Inner projections for two particles on a 4-sphere, with Rydberg-dressed repulsion

Two spin-½ fermions on the surface of a 4-sphere in ℝ⁵ have H = −½(∇₁² + ∇₂²) + V, with V = 30/(1 + r⁶) along the chord r, for unit radius. E is the lowest level of symmetry ³Pᵉ, whose states are functions of r times x₁y₂ − x₂y₁.

Bounds are rounded outwards (lower ones down, upper ones up). Gaps come from the printed numbers.

Write the state as f(r) times the free state with orbital momenta 1 and 1. On f, H = 4 + K + V, and means ⟨…⟩ have the weight r⁵(4 − r²)² on [0, 2]. Here Krᵏ = ¼k(k + 10) rᵏ − k(k + 4) rᵏ⁻², so Kr² = −12 + 6r² and Kr³ = −21r + (39/4)r³. Its levels are 0, 6, 14, … ⟨Krᵏ⟩ = 0 and ⟨r⟩ = 320/231 give ⟨r²⟩ = 2, ⟨r³⟩ = 1280/429, ⟨r⁴⟩ = 32/7, ⟨r⁵⟩ = 1024/143, ⟨r⁶⟩ = 80/7, ⟨r⁷⟩ = 4096/221, ⟨r⁸⟩ = 640/21, ⟨r⁹⟩ = 16384/323, ⟨r¹⁰⟩ = 256/3, ⟨r¹¹⟩ = 327680/2261 and ⟨r¹²⟩ = 8192/33.

Schwarz's inequality gives V ≥ |g⟩⟨g|/⟨g²/V⟩ for any g. Choosing g = (K − ε)f makes this weaker repulsion solvable: it lifts as many of K's levels above ε as the quadratic form G = ⟨fg⟩ + ⟨g²/V⟩ has negative directions. Try f = 1, with Kf = 0 and 1/V = (1 + r⁶)/30:
⟨(1 + r⁶)f²⟩ = ⟨1 + r⁶⟩ = 1 + 80/7 = 87/7.
So G = (29/70)ε² − ε, negative from 0 to 2.414. Hence E − 4 ≥ 2.413.

At ε = 3.387, one level must be lifted:
f = 1 − 2.5r² + 0.12r³
g = 26.613 − 2.52r − 6.5325r² + 0.76356r³
⟨fg⟩ ≈ −37.36471
⟨g²/V⟩ ≈ 37.36327.
G ≈ −0.00144 < 0, so E − 4 ≥ 3.387. Bazley's projection on 1, 2, 4, 8 and 16 of K's eigenfunctions gives 2.413, 3.385, 3.4058, 3.415570 and 3.415624155.

Building f from the first n of 1, r², r³, …, with Rayleigh–Ritz in the same, encloses E − 4. Gaps are relative to V's shift of this level, about 3.42.
n | lower | upper | gap | time
2 | 3.385 | 3.433 | 1.4% | 10 ms
3 | 3.387 | 3.426 | 1.1% | 0.19 s
4 | 3.4120 | 3.4160 | 0.12% | 0.097 s
6 | 3.41514 | 3.41566 | 0.015% | 30 ms
8 | 3.415562 | 3.415628 | 0.0019% | 40 ms
12 | 3.41562321 | 3.41562420 | 2.9×10⁻⁵% | 90 ms
16 | 3.415624146 | 3.415624159 | 3.8×10⁻⁷% | 0.15 s
So, with Bazley's lower bound, 7.415624155 ≤ E ≤ 7.415624159.